Temple's bound for an excited level of LiH₄⁶⁺ as a centred square

Nucleus 1 (charge 3) is at (0,0,0); nuclei 2–5 (charge 1) are at height z = 0, 2 from the z axis, at azimuths 0°, 90°, 180° and 270°. They are held fixed. An electron in ℝ³, at distances r₁, …, r₅ from them, has H = −½Δ − 3/r₁ − 1/r₂ − 1/r₃ − 1/r₄ − 1/r₅ in atomic units. We enclose the lowest level E that transforms like z under D₄h, about the centroid, from a trial function's mean ⟨H⟩ and variance σ².

Bounds are rounded outwards (lower ones down, upper ones up), and gaps come from the printed numbers. Each basis's ⟨H⟩ and Eckart's numerator are rounded up, and ρ and Eckart's denominator down.

The point group D₄h makes the sites within {2–5} equivalent. The distances, which the sums use unrounded, are
site | to 1 | to 2 | to 3 | to 4 | to 5 | others' charge/distance, summed
1 | 0 | 2 | 2 | 2 | 2 | 2.00
2 | 2 | 0 | 2.83 | 4 | 2.83 | 2.46

All trial functions below have E's symmetry. If ρ is at most the next level of that symmetry, then ⟨(H−E)(H−ρ)⟩ ≥ 0, so E ≥ ⟨H⟩ − σ²/(ρ − ⟨H⟩) once ⟨H⟩ < ρ. Birman–Schwinger with N Sturmian shells on each of the 5 sites and a bounded tail certifies these floors under the first three such levels:
N | lowest | second | third | time
2 | −4.03 | −3.13 | −2.73 | 20 ms
4 | −2.99 | −1.93 | −1.48 | 30 ms
6 | −2.90 | −1.75 | −1.35 | 30 ms
8 | −2.89 | −1.72 | −1.34 | 40 ms
12 | −2.88 | −1.71 | −1.34 | 0.2 s
20 | −2.874 | −1.706 | −1.334 | 3.2 s
So take ρ = −1.71.

Now give each site Gaussians with exponents 0.03×2.5ʲ, j = 0–16 for p, 0–7 for d and 2–5 for f, and keep their combinations of that symmetry; the interval integrals take 3.7 s. Temple uses the Ritz vector, and Lehmann's bound is Temple's maximized over the basis, which grows in j or in angular momentum, whichever gives the smaller σ². The split is the percentage of σ² within 0.06 of a site, from 0.06 to 0.6, and beyond 0.6 (uncertified).
basis | size | ⟨H⟩ | σ² ≤ | split | Temple | Lehmann | its gap/(−E)
p, j≤4 | 10 | −2.8515 | 0.256 | 1/80/19 | −3.076 | −2.896 | 1.5%
p, j≤6 | 14 | −2.8702 | 0.0463 | 8/65/27 | −2.911 | −2.890 | 0.69%
p, j≤8 | 18 | −2.8705 | 0.0148 | 12/11/77 | −2.884 | −2.882 | 0.40%
pd, j≤8 | 26 | −2.87282 | 0.00848 | 20/16/64 | −2.8802 | −2.8777 | 0.17%
pdf, j≤8 | 38 | −2.87366 | 0.00303 | 59/33/8 | −2.8763 | −2.8756 | 0.068%
pdf, j≤11 | 44 | −2.873664 | 0.000340 | 19/15/66 | −2.87396 | −2.87387 | 0.0072%
pdf, j≤16 | 54 | −2.873664 | 0.000294 | 5/18/77 | −2.87392 | −2.87383 | 0.0058%
In the last row Temple's bound is 0.000294/1.16 ≈ 0.00025 under ⟨H⟩, and beats the Sturmian floor −2.874.

Raising the top exponent from 46 to 715 divides σ² by 8.9 and lifts Temple's bound by 0.0023, while the unrounded ⟨H⟩ moves by 3×10⁻⁶. In the row p, j≤4, Lehmann's vector cuts Temple's error, measured from −2.873664, 9.1-fold although only 47% of it is the wanted state; 52% is the last row's second Ritz state, at −1.71.

Leaving out some of the 54 functions moves the two unrounded bounds as follows:
left out | ⟨H⟩ rises by | Lehmann falls by
j>8 | 3.5×10⁻⁶ | 0.0017
exponents up to 0.075 | 1.3×10⁻⁶ | 2.9×10⁻⁶
d | 0.00025 | 0.0013
f | 0.00083 | 0.0026
those on {1} | 0.17 | 0.011
those on {2–5} | 0.0014 | 0.0041

The second level's floor from N = 2, −3.13, is under E itself and can't serve as ρ. With ρ = −1.93 from N = 4, Temple's last gap would be 0.00031 in place of 0.00025. Lehmann's method with two levels under ρ = −1.34 gives E ≥ −2.87380. Its floor for the second level of this symmetry is no better than the Sturmian one, which, with the second Ritz value, puts that level in [−1.70600, −1.70503], which is [1.1676, 1.1688] above E. By Eckart's inequality, at most (⟨H⟩ − E)/(ρ − E) ≤ 0.00014/1.16 ≤ 0.00013 of the last Ritz vector's squared norm lies outside the true state. Altogether −2.8738 ≤ E ≤ −2.873664.